Delsarte–Yudin bounds for 42 particles on the sphere S² with the soft-core repulsion 1/(1 + (r/1.5)³)

N = 42 classical particles lie on the unit sphere in ℝ³, and r is the chord between two. The energy E sums 1/(1 + (r/1.5)³) over all 861 pairs, and E₀ is its minimum. Particles may coincide.

Bounds are rounded outwards (lower ones down, upper ones up). Gaps and the slack on the trial come from the printed bounds.

Write 1/(1 + (r/1.5)³) as f(t), with t = x·y = 1 − r²/2. The zonal polynomials of S² are P₁ = t, P₂ = (3t² − 1)/2, P₃ = (5t³ − 3t)/2, P₄ = (35t⁴ − 30t² + 3)/8, P₅ = (63t⁵ − 70t³ + 15t)/8, … By the addition theorem, each structure factor S_k = 1 + (1/21) Σ_pairs P_k(t) is a sum of squares. For h = Σ c_k P_k,
E = 882 c₀ − 21 h(1) + Σ_pairs (f − h) + 21 Σ_(k≥1) c_k S_k,
so E₀ ≥ 882 c₀ − 21 h(1) if h ≤ f and c₁, c₂, … ≥ 0. Numerically f = 0.589 + 0.371 P₁ + 0.0796 P₂ − 0.00945 P₃ − 0.0159 P₄ − 0.00828 P₅ − 0.00324 P₆ + … The negative P₃ term rules out h = f.

Linear programs find h, and interval arithmetic proves h ≤ f. The dual optimum (uncertified) gives a particle w partners at each contact point t, and its first negative S_k shows the least degree worth trying next.
degree | t (w) with w ≥ 0.01 | f(t) | lower bound | next S_k ≤ −0.002 (k ≤ 30) | seconds
1 | −0.024 (41) | 0.535 | 460.6 | S₂ = −19 | 0.04
2 | −1 (2.4), −0.245 (29.8), 1 (8.8) | 0.297, 0.462, 1 | 488.20 | S₅ = −2.8 | 0.02
5 | −0.895 (2.5), −0.263 (29.6), 1 (9) | 0.314, 0.457, 1 | 488.28 | – | 0.03

The best of 300 descents puts the particles on 5 sites, to within r = 0.02: 1 site holding 10, 2 sites holding 9 and 2 sites holding 7. Pairs of sites lie at t = −0.991 (×1), −0.523 (×1), −0.488 (×2), −0.067 (×2), 0.033 (×4). Its S_k start 0.0019, 0.0075, 12, 14, 5.3, 8.9. Its verified energy gives 488.28 ≤ E₀ ≤ 489.44. Random positions average 507.07, so the correlation energy (the amount that the upper bound saves) is 17.63. Relative to the correlation energy, the gap is 164% at degree 1, 7.0% at 2 and 6.6% at 5.

A short certificate is exactly
h = 0.5773 + 0.3516 P₁ + 0.071 P₂,
with h ≤ f proved on 17 subintervals. It has h(1) = 0.9999 against f(1) = 1, so E₀ ≥ 488.18. Its slack on the trial is 1.26. From unrounded values, the S_k supply 2.0% of that. The table shares out the rest, assigning the trial's pairs to the nearest local minimum of f − h.
t | P₁, P₂ | f | h | pairs | share of slack
−1 | −1, 1 | 0.29670 | 0.29670 | 49 | 0.6%
−0.246 | −0.246, −0.409 | 0.46177 | 0.46175 | 653 | 96.1%
1 | 1, 1 | 1.00000 | 0.99990 | 159 | 1.3%

The same h gives E₀ ≥ 0.28865N² − 0.49995N for every N.
N | lower | trial's sites × occupancy | upper
40 | 441.842 | 4×10 | 441.979
41 | 464.722 | 1×11 + 3×10 | 464.993
42 | 488.18 | 1×10 + 2×9 + 2×7 | 489.44
43 | 512.216 | 3×11 + 1×10 | 512.496
44 | 536.828 | 4×11 | 536.994

Must particles come close? If all pairs have r ≥ r₀, h ≤ f is only needed there, and degree 30 gives E ≥ 488.41 for r₀ = 0.05, E ≥ 489.13 for r₀ = 0.1 and E ≥ 491.96 for r₀ = 0.2. The last exceeds the upper bound, so every ground state has a pair with r < 0.2.